Testing seven moments of three qubits

X, Y, Z are Pauli matrices. Does any state have these means?
  (a) ⟨X₁X₃⟩ = 0.2, ⟨X₂Z₃⟩ = 0.9, ⟨Y₁Y₃⟩ = 0.3, ⟨Z₁X₂⟩ = −0.8, ⟨Z₁Z₃⟩ = −0.7, ⟨X₁Z₂Z₃⟩ = −0.5, ⟨Y₁Y₂Z₃⟩ = 0.4
  (b) ⟨X₁X₃⟩ = 0.2, ⟨X₂Z₃⟩ = −0.1, ⟨Y₁Y₃⟩ = −0.1, ⟨Z₁X₂⟩ = −0.5, ⟨Z₁Z₃⟩ = 0, ⟨X₁Z₂Z₃⟩ = 0.3, ⟨Y₁Y₂Z₃⟩ = 0.8
  (c) ⟨X₁X₃⟩ = 0.3, ⟨X₂Z₃⟩ = 0, ⟨Y₁Y₃⟩ = 0.4, ⟨Z₁X₂⟩ = −0.3, ⟨Z₁Z₃⟩ = −0.1, ⟨X₁Z₂Z₃⟩ = −0.9, ⟨Y₁Y₂Z₃⟩ = −0.2
  (d) ⟨X₁X₃⟩ = −0.2, ⟨X₂Z₃⟩ = −0.8, ⟨Y₁Y₃⟩ = −0.2, ⟨Z₁X₂⟩ = 0, ⟨Z₁Z₃⟩ = −0.2, ⟨X₁Z₂Z₃⟩ = 0.4, ⟨Y₁Y₂Z₃⟩ = −0.4

(a) For A = x₁ + x₂·iX₁Y₂ + x₃·X₁X₃ + x₄·Z₁Z₃ + x₅·X₂Z₃ with real x, every state has ⟨A†A⟩ = xᵀMx ≥ 0. Here Mᵢⱼ is the real part of ⟨Oᵢ†Oⱼ⟩, for the operators O in A:
  M₁₁ = 1; M₁₂ = 0; M₁₃ = ⟨X₁X₃⟩; M₁₄ = ⟨Z₁Z₃⟩; M₁₅ = ⟨X₂Z₃⟩
  M₂₂ = 1; M₂₃ = 0; M₂₄ = −⟨Y₁Y₂Z₃⟩; M₂₅ = −⟨X₁Z₂Z₃⟩
  M₃₃ = 1; M₃₄ = −⟨Y₁Y₃⟩; M₃₅ = 0
  M₄₄ = 1; M₄₅ = ⟨Z₁X₂⟩
  M₅₅ = 1
With the given numbers, M = [[1, 0, 0.2, −0.7, 0.9], [0, 1, 0, −0.4, 0.5], [0.2, 0, 1, −0.3, 0], [−0.7, −0.4, −0.3, 1, −0.8], [0.9, 0.5, 0, −0.8, 1]]. No principal 2 × 2 minor is negative. Completing squares,
  10xᵀMx = (1/10)(10x₂ − 4x₄ + 5x₅)² + (3/10)(6x₁ − 4x₄ + 5x₅)² + (1/10)(2x₁ + 10x₃ − 3x₄)² + (1/270)(8x₁ + 27x₄)² − (194/135)x₁².

The squared forms are independent, so a negative coefficient makes xᵀMx negative for some x, and no state has these means. For example, A = 2 + iX₁Y₂ − 2X₂Z₃ demands 9 − 8⟨X₂Z₃⟩ + 4⟨X₁Z₂Z₃⟩ ≥ 0, but 9 − 8·0.9 + 4·(−0.5) = −0.2.

(b) With the given numbers, M = [[1, 0, 0.2, 0, −0.1], [0, 1, 0, −0.8, −0.3], [0.2, 0, 1, 0.1, 0], [0, −0.8, 0.1, 1, −0.5], [−0.1, −0.3, 0, −0.5, 1]]. Completing squares,
  10xᵀMx = (1/10)(10x₁ + 2x₃ − x₅)² + (1/10)(10x₂ − 8x₄ − 3x₅)² + (1/90)(5x₃ + 18x₄ − 37x₅)² + (1/75510)(839x₃ + 203x₅)² − (5669/839)x₅².

No state has these means: A = iX₁Y₂ + Z₁Z₃ + X₂Z₃ demands 3 − 2⟨Y₁Y₂Z₃⟩ − 2⟨X₁Z₂Z₃⟩ + 2⟨Z₁X₂⟩ ≥ 0, but 3 − 2·0.8 − 2·0.3 + 2·(−0.5) = −0.2.

(c) With the given numbers, M = [[1, 0, 0.3, −0.1, 0], [0, 1, 0, 0.2, 0.9], [0.3, 0, 1, −0.4, 0], [−0.1, 0.2, −0.4, 1, −0.3], [0, 0.9, 0, −0.3, 1]]. Completing squares,
  10xᵀMx = (1/10)(10x₁ + 3x₃ − x₄)² + (1/910)(91x₃ − 37x₄)² + (1/10)(10x₂ + 2x₄ + 9x₅)² + (1/190)(−48x₄ + 19x₅)² − (7142/1729)x₄².

No state has these means: A = 2iX₁Y₂ − Z₁Z₃ − 2X₂Z₃ demands 9 + 4⟨Y₁Y₂Z₃⟩ + 8⟨X₁Z₂Z₃⟩ + 4⟨Z₁X₂⟩ ≥ 0, but 9 + 4·(−0.2) + 8·(−0.9) + 4·(−0.3) = −0.2.

(d) With the given numbers, M = [[1, 0, −0.2, −0.2, −0.8], [0, 1, 0, 0.4, −0.4], [−0.2, 0, 1, 0.2, 0], [−0.2, 0.4, 0.2, 1, 0], [−0.8, −0.4, 0, 0, 1]]. Completing squares,
  5xᵀMx = (1/5)(5x₂ + 2x₄ − 2x₅)² + (1/5)(−x₁ + 5x₃ + x₄)² + (4/25)(−x₁ + 5x₄ + x₅)² + (4/725)(29x₁ − 24x₅)² + (25/29)x₅².

No square has a negative coefficient, which proves nothing by itself. But the means are those of |↑↑↑⟩ − 2|↑↑↓⟩ − |↑↓↑⟩ − |↑↓↓⟩ + |↓↑↓⟩ + |↓↓↑⟩ + |↓↓↓⟩ (with Z = 1 on ↑), of squared norm 10.